Using the spin of an open shell in a 2-RDM bound: 7 electrons in 7 orbitals of CrH₂⁺

CrH₂⁺, bent to 120°. It lies in the yz plane. Bond lengths in Å: Cr–H2, Cr–H3 1.65. We keep 7 electrons in 7 atom-centred combinations of ROHF/def2-SVP orbitals of the doublet, and freeze the other 18. They are 1 = dxy(Cr), 2 = sd(Cr→H2), 3 = s(H2), 4 = sd(Cr→H3), 5 = s(H3), 6 = dz²(Cr), 7 = sd(Cr).

H = Σ h_pq E_pq + ½ Σ (pq|rs)(E_pq E_rs − δ_qr E_ps), where E_pq = a_p†a_q + b_p†b_q, and a and b annihilate up and down electrons. Our bounds are for this finite model, defined by these rounded integrals, with h_pq = h_qp, (pq|rs) = (qp|rs) = (rs|pq) and all others zero. Repulsion integrals under 8 were replaced by their mean field. All energies are in millihartree.
h11 = −4029, h22 = −3399, h33 = −2528, h44 = −3399, h55 = −2528, h66 = −4039, h77 = −3381, h23 = −118, h24 = 587, h25 = −87, h26 = 6, h27 = 592, h34 = −87, h35 = 17, h37 = −107, h45 = −118, h46 = 6, h47 = 592, h57 = −107, h67 = −15
(11|11) = 806, (11|22) = 601, (11|33) = 318, (11|44) = 601, (11|55) = 318, (11|66) = 745, (11|77) = 607, (22|22) = 533, (22|33) = 321, (22|44) = 498, (22|55) = 289, (22|66) = 607, (22|77) = 496, (33|33) = 683, (33|44) = 289, (33|55) = 193, (33|66) = 313, (33|77) = 289, (44|44) = 533, (44|55) = 321, (44|66) = 607, (44|77) = 496, (55|55) = 683, (55|66) = 313, (55|77) = 289, (66|66) = 829, (66|77) = 592, (77|77) = 517
(12|12) = 21, (14|14) = 21, (16|16) = 36, (17|17) = 13, (23|23) = 14, (24|24) = 50, (26|26) = 20, (27|27) = 51, (45|45) = 14, (46|46) = 20, (47|47) = 51, (67|67) = 26
(11|23) = −14, (11|24) = −125, (11|25) = 9, (11|27) = −138, (11|34) = 9, (11|37) = 26, (11|45) = −14, (11|47) = −138, (11|57) = 26, (22|23) = −8, (22|24) = −102, (22|25) = 10, (22|27) = −106, (22|37) = 17, (22|45) = −10, (22|46) = −9, (22|47) = −90, (22|57) = 17, (22|67) = 9, (33|23) = 29, (33|24) = −23, (33|27) = −30, (33|35) = 8, (33|45) = −10, (33|47) = −25, (44|23) = −10, (44|24) = −102, (44|26) = −9, (44|27) = −90, (44|34) = 10, (44|37) = 17, (44|45) = −8, (44|47) = −106, (44|57) = 17, (44|67) = 9, (55|23) = −10, (55|24) = −23, (55|27) = −25, (55|35) = 8, (55|45) = 29, (55|47) = −30, (66|23) = −16, (66|24) = −141, (66|25) = 10, (66|27) = −128, (66|34) = 10, (66|37) = 26, (66|45) = −16, (66|47) = −128, (66|57) = 26, (77|23) = −10, (77|24) = −87, (77|27) = −100, (77|37) = 20, (77|45) = −10, (77|47) = −100, (77|57) = 20
(12|14) = −9, (24|27) = 31, (24|47) = 31, (26|67) = −9, (27|47) = 33, (46|67) = −9

How cheaply can we narrow the window on the energy E of the lowest doublet, and how much comes from its spin alone? The variational 2-RDM (two-electron reduced density matrix) lower bound, or bootstrap, is a semidefinite program. Its unknowns are the one- and two-body moments (expectation values), and it minimizes ⟨H⟩ under conditions that the true state meets. The moments that it finds, the minimizer, need not be those of any state. They can be taken real, and averaged over spin rotations and the changes of orbitals' signs that leave H unchanged. For an open shell, averaging over rotations makes the program smaller but the bound weaker. We start with the sum rules ⟨N⟩ = 7, ⟨E_pq N⟩ = 7⟨E_pq⟩ and ⟨S²⟩ = ¾, and with ⟨O†O⟩ ≥ 0 for every O that removes two electrons (the P condition), adds two (Q) or moves one (G). Our plan from the start is to take the state with Sz = S in place of the average over rotations. In the first step we compare that with some cheap conditions, and then we set a target for the gap. At each later step we try further conditions, going on to larger ones, up to a limit, if none gains much. We shortlist them by their results, and from that list keep the cheapest that meets the target, or else the cheapest that gains at least two thirds as much as the best.

For orbital 1, say, α1 = a1†a1, β1 = b1†b1, n1 = E11, m1 = 2 − n1, q1 = n1 − 1, S1 is its spin, and s1 and d1 project on single and double occupation. A configuration lists the number of electrons in each orbital. The upper bound comes from a truncated configuration-interaction (CI) trial state, here CISD (up to two electrons moved from 1111120), at −14821.84. Its main configurations, with their weights rounded down, are 1111120 40.5%, 1021120 15.4%, 1110220 15.4%, 1112020 5.4%, 1201120 5.4%, 1020220 3.4%. We build several such states with the help of full CI, which is affordable here, and pick one with a small error. Full CI also guides the search, by showing how much is left to gain. Numbers are computed in floating point unless they are called proved. Proved bounds are rounded outwards. Unproved energies and gains can be off by 1 in their last digit, as we round them so that they add up. Working uses the printed numbers, an expectation value given without working uses the unrounded moments, and a 0 may be a small number rounded.

Step 1. P, Q and G give −14872.88, which leaves a gap of 51.04. We show a few of the moments, rounded, in units of 10⁻³. We mostly pick ones that differ a lot from the trial state's, or that a test below depends on.
moment | meaning | trial state | minimizer
m6 | holes in dz²(Cr) | 3 | 752
n7 | electrons in sd(Cr) | 73 | 484
q1 | excess electrons in dxy(Cr) | 0 | 222
S1·S5 | spin correlation of dxy(Cr) and s(H3) | −74 | −135
S3·S6 | spin correlation of s(H2) and dz²(Cr) | 0 | −191
S5·S6 | spin correlation of s(H3) and dz²(Cr) | 0 | −191
E42 | an electron from sd(Cr→H2) to sd(Cr→H3) | −1 | −80
Against the trial state, the minimizer changes the terms of H that move no electrons by −25.2. Among the others, it saves most on moving an electron from sd(Cr→H2) to sd(Cr→H3) (−28.9), then an electron from sd(Cr→H2) to sd(Cr) (−13.3), then an electron from sd(Cr→H3) to sd(Cr) (−13.3).

In this step we search separately for inequalities that involve the total spin, and reserve up to two numbered tests for them, even if other kinds of test promise more. To find the other numbered tests, we scan thousands of simple inequalities and equations at the minimizer, and pick a few that it breaks, favouring short ones with a large estimated gain.

(1) While s(H3) holds one electron, the other orbitals have spin 0 or 1, to make ½ in all. Then S5·S = ½(S² + S5² − (S − S5)²) is ¾ or −¼. So S5·S ≥ −¼ s5.
⟨S5·S⟩ = ⟨¾ s5 + S1·S5 + S2·S5 + S3·S5 + S4·S5 + S5·S6 + S5·S7⟩ = ¾(735) + (−135) + (−61) + 66 + (−461) + (−191) + (−26) ≈ −257
⟨¼ s5 + S5·S⟩ = ¼(735) + (−257) ≈ −73, which is impossible. The trial state gives 105. Mixing in 73/178 ≈ 41% of the trial state would repair it, so alone it can close at most that much of the gap.

(2) Let T = S3 + S5, the spin of s(H2) and s(H3), and R = S − T. They must couple to spin ½, so T·S = ½(S² + T² − R²) is 0 if T² = 0, and otherwise has these ranges: T² = ¾, −¼ to ¾; T² = 2, −½ to 1. So 1 + 2 T² + 10 T·S ≥ 0.
⟨T²⟩ = ⟨¾ s3 + ¾ s5 + 2 S3·S5⟩ = ¾(735) + ¾(735) + 2(66) = 1234.5
⟨T·R⟩ = ⟨S1·S3 + S2·S3 + S3·S4 + S3·S6 + S3·S7 + S1·S5 + S2·S5 + S4·S5 + S5·S6 + S5·S7⟩ = −135 + (−461) + (−61) + (−191) + (−26) + (−135) + (−61) + (−461) + (−191) + (−26) = −1748
With T·S = T² + T·R, ⟨1 + 2 T² + 10 T·S⟩ = ⟨1 + 12 T² + 10 T·R⟩ = 1000 + 12(1234.5) + 10(−1748) = −1666, which is impossible. The trial state gives 1871.

(3) An odd number of electrons in sd(Cr→H2), s(H2) and sd(Cr) leaves a net spin. With Y = 2 q1 + q2 + q3 + n7 − 1 and T = S2 + S3 + S7, Y + 2Tz is odd, so its square is at least 1, and averaging over rotations gives 3Y² + 4T² ≥ 3.
⟨Y²⟩ = ⟨7 − 4 q1 − 2 q2 − 2 q3 − n7 − 4 s1 − s2 − s3 + 2 d7 + 4 q1q2 + 4 q1q3 + 4 q1n7 + 2 q2q3 + 2 q2n7 + 2 q3n7⟩ = 7000 − 4(222) − 2(−79) − 2(103) − 484 − 4(708) − 644 − 735 + 2(99) + 4(−86) + 4(32) + 4(−183) + 2(−243) + 2(37) + 2(17) = 241
⟨T²⟩ = ⟨¾ s2 + ¾ s3 + ¾ s7 + 2 S2·S3 + 2 S2·S7 + 2 S3·S7⟩ = ¾(644) + ¾(735) + ¾(285) + 2(−461) + 2(−8) + 2(−26) = 258
⟨3Y² + 4T² − 3⟩ = 3(241) + 4(258) − 3000 = −1245, which is impossible. The trial state gives 191.

Erdahl's T1 condition is ⟨O†O + OO†⟩ ≥ 0 for any sum O of products of three annihilators. The three-body terms cancel. T2 is like T1, but for products of a creator followed by two annihilators. Braces limit O to some orbitals. Three sets in braces give the orbitals for each of O's three factors. We can ask that a few orbitals have a positive reduced density matrix, with only the electron numbers and spins that the other orbitals can complete. Its higher moments are new unknowns, shared with any other condition on those orbitals.
A condition's cost is its number of Lagrange multipliers: one for an equation or inequality, and r(r + 1)/2 for each spin block with r rows, which makes 3724 for P, Q and G. Its least eigenvalue is that of its matrix at the current minimizer, in the moments' units, with a row for each distinct product of operators. Its gain is the rise in the bound when we add it and solve again. A density matrix has a row for each allowed state. Higher moments are chosen to make the least eigenvalue as large as possible, even where kept conditions share them.
Instead of averaging over rotations, we can take the member |ψ⟩ of the multiplet with Sz = S. Its up and down moments are then separate unknowns, the sum rules say that N↑ − 4, N↓ − 3 and S₊ = Σ a_p†b_p annihilate it, and each block has one change in Sz instead of one spin.
To search for good orbitals for a type of condition, we estimate the gains of many choices, solve with up to three of the most promising, and list the best. Other candidates may just take the orbitals of a numbered test. In all we solve with 13 conditions, and list 8.
condition | cost | least eigenvalue | gain
(1) alone | 1 | – | 0.88
(3) alone | 1 | – | 1.04
(1) for every choice of orbitals | 7 | – | 2.19
(2) for every choice of orbitals | 21 | – | 2.80
density matrix of {1,6,7} | 105 | −11 | 5.35
T2 on {6,7}†{1}{2,4,5,6,7} | 265 | −140 | 2.39
T1 on {1,2,3,6,7} | 875 | −158 | 8.11
P, Q and G for Sz = S | 10675 | – | 19.49
Taking Sz = S gains most in this table, but we put a low cap on the others' cost. Adding all of T1 instead would gain 24.84 at a cost of 6958. As planned, we take Sz = S from now on, and the gap falls to 31.55. We set a target of 10.

Step 2.
moment | meaning | trial state | minimizer
m6 | holes in dz²(Cr) | 3 | 564
s1 | dxy(Cr) singly occupied | 1000 | 747
α1 − β1 | spin density of dxy(Cr) | 970 | 601
α6 − β6 | spin density of dz²(Cr) | 0 | 423
E42 | an electron from sd(Cr→H2) to sd(Cr→H3) | −1 | −45

The negative eigenvalues of the whole T1 matrix, over spin orbitals, add up to −1349 in those units, with most weight on products of the orbitals 236 (5%), 456 (5%), 117 (4%) and 237 (3%). Those of T2 add up to −5130, led by 7†23 (1%), 7†45 (1%), 2†23 (1%) and 4†45 (1%).

(4) In a doublet, the spins of dxy(Cr) and sd(Cr) are correlated equally along every axis, since S1·S7 − 3 S1z S7z has spin 2, which can't couple ½ to ½.
⟨S1·S7 − 3 S1z S7z⟩ = ⟨−½ α1α7 + ½ β1α7 + ½ α1β7 − a1†b7†b1a7 − ½ β1β7⟩ = −½(101) + ½(48) + ½(150) − 72 − ½(5) = −26, which is impossible.

T2′ extends T2 by letting each of its two squares add its own single annihilators, on any of the same orbitals, to O. Spin-resolved P, Q and G count only the part of O|ψ⟩ whose spin equals its Sz = M ≥ 0. With O′ = [S₊, O] and O″ = [S₊, O′], its squared norm is ⟨O†O⟩ − ⟨O′†O′⟩/(2M + 2) + ⟨O″†O″⟩/(2(2M + 2)(2M + 3)). The quadrupole sum rules say that all two-body operators of spin 2 have zero expectation in a doublet.
We solve with 28 conditions, and list 12. From a long list like this one we also drop some at random, but never the best of all.
condition | cost | least eigenvalue | gain
density matrix of {1,2} | 26 | – | 0.00
T2 on {1,2} | 116 | 106 | 0.00
quadrupole sum rules | 231 | – | 1.61
T1 on {2,3,4,5} | 620 | −19 | 0.74
density matrices of {2,3,6}, {2,3,7} and {4,5,7} | 696 | – | 1.61
density matrices of {1,4,5}, {2,3,6}, {2,3,7} and {4,5,7} | 928 | – | 1.65
T2 on {2,3,6} | 1422 | −5.2 | 0.02
spin-resolved P | 1456 | −38 | 0.85
spin-resolved Q | 1456 | −44 | 1.13
T2′ on {4,5,7}†{3,5}{5,7} | 1572 | −12 | 0.34
T1 on {2,3,4,5,7} | 2660 | −35 | 8.12
spin-resolved G | 6076 | −51 | 3.20
We keep T1 on {2,3,4,5,7}, and the gap falls to 23.43.

Step 3.
moment | meaning | trial state | minimizer
m6 | holes in dz²(Cr) | 3 | 549
q1 | excess electrons in dxy(Cr) | 0 | 224
α1 − β1 | spin density of dxy(Cr) | 970 | 585
α6 − β6 | spin density of dz²(Cr) | 0 | 401
E42 | an electron from sd(Cr→H2) to sd(Cr→H3) | −1 | −45

The negative eigenvalues of T1 add up to −833, led by 117 (7%), 236 (6%), 456 (6%) and 266 (3%). Those of T2 add up to −3206, led by 2†17 (2%), 4†17 (2%), 7†26 (1%) and 7†46 (1%).

(5) X = α1 + β1 + α7 − 1 takes integer values, so X(X − 1) ≥ 0.
⟨½X(X − 1)⟩ = ⟨1 − α1 − β1 − α7 + α1β1 + α1α7 + β1α7⟩ = 1000 − 904 − 320 − 181 + 243 + 93 + 47 = −22, which is impossible. The trial state gives 0.

We solve with 20 conditions, and list 12.
condition | cost | least eigenvalue | gain
(5) alone | 1 | – | 0.14
(5) for every choice of orbitals | 42 | – | 0.14
quadrupole sum rules | 231 | – | 1.72
density matrices of {1,2,3}, {1,6,7}, {2,3,7} and {4,5,7} | 928 | – | 0.96
spin-resolved P | 1456 | −37 | 0.52
spin-resolved Q | 1456 | −33 | 0.81
T1 on {1,2,4,5,7} | 2660 | −39 | 1.00
T2 on {2,3,4,5}†{1}{2,3,4,5,7} | 4080 | −39 | 1.51
spin-resolved G | 6076 | −48 | 2.25
T1 on {2,3,4,5,6,7} | 8610 | −48 | 3.51
all of T1 | 23016 | −48 | 7.53
T2 on {2,3,4,6,7}†{3,6,7}{2,3,5,6} | 23240 | −31 | 1.02
We keep all of T1, and the gap falls to 15.90.

Step 4. The unit is now 10⁻⁴.
moment | meaning | trial state | minimizer
m6 | holes in dz²(Cr) | 34 | 4452
s1 | dxy(Cr) singly occupied | 10000 | 7457
α1 − β1 | spin density of dxy(Cr) | 9705 | 6370
α6 − β6 | spin density of dz²(Cr) | 1 | 3528
E42 | an electron from sd(Cr→H2) to sd(Cr→H3) | −5 | −414
Against the trial state, the minimizer changes the terms of H that move no electrons by −0.7. Among the others, it saves most on moving an electron from sd(Cr→H2) to sd(Cr→H3) (−13.5), then an electron from sd(Cr→H2) to sd(Cr) (−5.2), then an electron from sd(Cr→H3) to sd(Cr) (−5.2).

The negative eigenvalues of T2 add up to −5702, led by 2†23 (2%), 4†45 (2%), 6†67 (2%) and 3†23 (2%).

(6) In a doublet, the spins of sd(Cr→H3) and s(H3) are correlated equally along every axis, since 3 S4z S5z − S4·S5 has spin 2, which can't couple ½ to ½.
⟨3 S4z S5z − S4·S5⟩ = ⟨½ α4α5 − ½ β4α5 − ½ α4β5 + a4†b5†b4a5 + ½ β4β5⟩ = ½(235) − ½(2678) − ½(3919) + 3063 + ½(163) = −36.5, which is impossible.

condition | cost | least eigenvalue | gain
quadrupole sum rules | 231 | – | 1.06
spin-resolved P | 1456 | −127 | 0.13
spin-resolved Q | 1456 | −203 | 0.21
spin-resolved G | 6076 | −255 | 1.20
T2 on {2,3,4,5} | 8432 | −5.9 | 0.00
T2′ on {2,3,4,5,6,7}†{2,3,4,5,6}{2,3,4,5,6} | 53166 | −147 | 1.34
We keep the quadrupole sum rules, and the gap falls to 14.84.

In one more step we solve with 7 conditions, but the one that we would keep narrows the gap by only 5%. We stop without it.

The bound falls short of the target. All three spin-resolved conditions and the quadrupole sum rules, in place of our additions, would leave 26.84. Leaving out each addition in turn would lose 0.00, 6.87 and 1.06. For comparison, P, Q and G for Sz = S would leave 15.90 with all of T1 at a cost of 23016, or 7.96 with all of T2′ at a cost of 276276.

For the conditions that we kept, the Lagrange multipliers write H as a constant plus terms with nonnegative expectation values (a sum-of-squares certificate, too long to print). Rounding them and the trial state, checking in exact arithmetic and rounding the result outwards proves −14836.69 ≤ E ≤ −14821.83.
Evaluating the certificate in the trial state shows where the remaining gap is, rounded so as to add up: 0.34 in P, 0.71 in Q, 4.46 in G and 9.33 in all of T1. The other conditions have under 0.01 each. Full CI gives −14826.69, so 4.85 of the gap is the trial state's own error.